Order of two Bloch levels at M in a tetragonal lattice with space group P4/m

A particle in the infinite continuum has H = −∇² + V, with

V = −0.1 C₁ − 0.05 C₂ + 0.05 C₃
C₁ = cos z
C₂ = cos x cos z + cos y cos z
C₃ = cos(2x + y) + cos(x − 2y)

The coordinates are the phases bᵢ·r of the cell's reciprocal basis, so ∇² = ∂x² + ∂y² + 0.75∂z², with energies in units of ħ²b₁²/2m. Reciprocal vectors G = (h, j, l) have integer entries, and |G|² = h² + j² + 0.75l².

At Bloch vector k = (1/2, 1/2, 0), sector A is even under (x, y, z) → (−x, −y, −z) and (y, −x, −z). Sector B is even under (−x, −y, −z), and odd under (y, −x, −z). Bound their lowest levels, E_A and E_B, and Δ = E_B − E_A.

Bounds are rounded outwards (lower ones down, upper ones up), and each term in a sum's upper bound is rounded up. Percentages, and bounds on Δ for this V, come from the printed numbers.

Term by term V ≥ −(0.1×1 + 0.05×2 + 0.05×2) = −0.3, and subdividing the cell proves V ≥ v = −0.232.

Sector A has symmetrized waves of kinetic energy 0.5, 1.25, 2.5, …, of which eight are needed.

function | kinetic energy t | mean square
f₁ = cos(x/2) cos(y/2) | 0.5 | 1/4
f₂ = cos(x/2) cos(y/2) cos z | 1.25 | 1/8
f₃ = cos(3x/2 + y/2) + cos(x/2 − 3y/2) | 2.5 | 1
f₄ = cos(3x/2 + y/2) cos z + cos(x/2 − 3y/2) cos z | 3.25 | 1/2
f₅ = cos(3x/2 − y/2) cos z + cos(x/2 + 3y/2) cos z | 3.25 | 1/2
f₆ = cos(3x/2) cos(3y/2) | 4.5 | 1/4
f₇ = cos(5x/2 + y/2) + cos(x/2 − 5y/2) | 6.5 | 1
f₈ = cos(5x/2 + 3y/2) + cos(3x/2 − 5y/2) | 8.5 | 1

C₁f₁ = f₂
C₂f₁ = f₂ + (1/4) f₄ + (1/4) f₅
C₃f₁ = (1/4) f₃ + (1/2) f₆ + (1/4) f₇ + (1/4) f₈
Vf₁ = −0.15 f₂ + 0.0125 f₃ − 0.0125 f₄ − 0.0125 f₅ + 0.025 f₆ + 0.0125 f₇ + 0.0125 f₈

So f₁ has energy θ = 0.5, and squared couplings (after normalization) w₂ = 0.15²/2 = 0.01125, w₃ = 0.0125²×4 = 0.000625, w₄ = 0.0125²×2 = 0.0003125, w₅ = 0.0125²×2 = 0.0003125, w₆ = 0.025² = 0.000625, w₇ = 0.0125²×4 = 0.000625 and w₈ = 0.0125²×4 = 0.000625. Orthogonal to f₁, H ≥ t + v ≥ 1.25 − 0.232 = 1.018. By the Schur complement, any E below 1.018 with Σ w/(t + v − E) ≤ θ − E is a lower bound. At E = 0.477 the sum is 0.01125/0.541 + 0.000625/1.791 + 0.000625/2.541 + 0.000625/3.791 + 0.000625/5.791 + 0.000625/7.791 ≤ 0.0208 + 0.0004 + 0.0003 + 0.0002 + 0.0002 + 0.0001 = 0.0220, and θ − E = 0.023, so E_A ≥ 0.477. Temple's inequality, with variance Σw = 0.014375 and the second level at least 1.018, gives 0.5 − 0.014375/0.518 ≥ 0.472. V averages 0 in f₂, so f₁ + u f₂ has energy (0.5 − 0.15 u + 0.625 u²)/(1 + 0.5 u²), and u = 0.2 gives E_A ≤ 0.486.

Sector B starts at t = 0.5, 1.25, 2.5, …, of which eight are needed.

function | t | mean square
g₁ = sin(x/2) sin(y/2) | 0.5 | 1/4
g₂ = sin(x/2) sin(y/2) cos z | 1.25 | 1/8
g₃ = cos(3x/2 + y/2) − cos(x/2 − 3y/2) | 2.5 | 1
g₄ = cos(3x/2 + y/2) cos z − cos(x/2 − 3y/2) cos z | 3.25 | 1/2
g₅ = cos(3x/2 − y/2) cos z − cos(x/2 + 3y/2) cos z | 3.25 | 1/2
g₆ = sin(3x/2) sin(3y/2) | 4.5 | 1/4
g₇ = cos(5x/2 + y/2) − cos(x/2 − 5y/2) | 6.5 | 1
g₈ = cos(5x/2 + 3y/2) − cos(3x/2 − 5y/2) | 8.5 | 1

C₁g₁ = g₂
C₂g₁ = −g₂ − (1/4) g₄ + (1/4) g₅
C₃g₁ = −(1/4) g₃ − (1/2) g₆ + (1/4) g₇ − (1/4) g₈
Vg₁ = −0.05 g₂ − 0.0125 g₃ + 0.0125 g₄ − 0.0125 g₅ − 0.025 g₆ + 0.0125 g₇ − 0.0125 g₈

Here θ = 0.5, and w₂ = 0.05²/2 = 0.00125, w₃ = 0.0125²×4 = 0.000625, w₄ = 0.0125²×2 = 0.0003125, w₅ = 0.0125²×2 = 0.0003125, w₆ = 0.025² = 0.000625, w₇ = 0.0125²×4 = 0.000625 and w₈ = 0.0125²×4 = 0.000625. E must stay below 1.25 − 0.232 = 1.018. At E = 0.4966 the sum is 0.00125/0.5214 + 0.000625/1.7714 + 0.000625/2.5214 + 0.000625/3.7714 + 0.000625/5.7714 + 0.000625/7.7714 ≤ 0.00240 + 0.00036 + 0.00025 + 0.00017 + 0.00011 + 0.00009 = 0.00338, and θ − E = 0.0034, so E_B ≥ 0.4966. Temple's inequality, with variance Σw = 0.004375, gives 0.5 − 0.004375/0.518 ≥ 0.4915. V averages 0 in g₂, so g₁ + u g₂ has energy (0.5 − 0.05 u + 0.625 u²)/(1 + 0.5 u²), and u = 0.067 gives E_B ≤ 0.4984.

So far 0.0106 ≤ Δ ≤ 0.0214, which already puts A lower. Now let P project on a sector's n functions of least kinetic energy, listed above or not. Ritz's upper bound ignores the rest. Schur's lower bound keeps the couplings to them, but lowers V to −0.232 among them. Aronszajn's lowers W = V + 0.232 ≥ 0 to WP(PWP)⁻¹PW, and also bounds the second level, which Temple's inequality needs.

sector | n | Ritz (upper) | Schur | Aronszajn | Temple | (upper − best lower)/splitting | time
A | 1 | 0.500 | 0.478 | 0.480 | 0.475 | 154% | 4 ms
A | 4 | 0.48504 | 0.48445 | 0.48446 | 0.48185 | 4.5% | 4 ms
A | 9 | 0.48468 | 0.48448 | 0.48448 | 0.48305 | 1.5% | 5 ms
A | 23 | 0.48449299 | 0.48449295 | 0.48449295 | 0.48449253 | 0.00031% | 6 ms
B | 1 | 0.5000 | 0.4966 | 0.4966 | 0.4916 | 26% | 4 ms
B | 4 | 0.49805 | 0.49746 | 0.49746 | 0.49479 | 4.5% | 4 ms
B | 9 | 0.49768 | 0.49748 | 0.49748 | 0.49600 | 1.5% | 4 ms
B | 23 | 0.49749515 | 0.49749512 | 0.49749512 | 0.49749464 | 0.00023% | 5 ms

Hence 0.01300213 ≤ Δ ≤ 0.01300220, and A is lower. Among all the levels at this k (uncertified), E_A is band 1 and E_B is band 4.

First-order perturbation theory gives Δ = 0, missing the splitting. Second order gives 0.5 − 0.01125/0.75 − 0.000625/2 − 0.000625/2.75 − 0.000625/4 − 0.000625/6 − 0.000625/8 ≈ 0.484122 for A, which is provably too low, by about 2.9% of |Δ|. For B it gives 0.5 − 0.00125/0.75 − 0.000625/2 − 0.000625/2.75 − 0.000625/4 − 0.000625/6 − 0.000625/8 ≈ 0.497455, which is provably too low, by about 0.31% of |Δ|.

By Hellmann–Feynman, ⟨C⟩ is a level's slope in that term's amplitude. Every term has mean 0 in f₁ and g₁. The means in the converged states are uncertified, and the last column is proved.

term | mean in state A | in state B | Δ without the term
C₁ | 0.19 | 0.07 | [−0.000090, −0.000089]
C₂ | 0.20 | −0.06 | [−0.000001, 0.000001]
C₃ | −0.02 | −0.03 | [0.0130, 0.0131]

Removing C₁ reverses the order.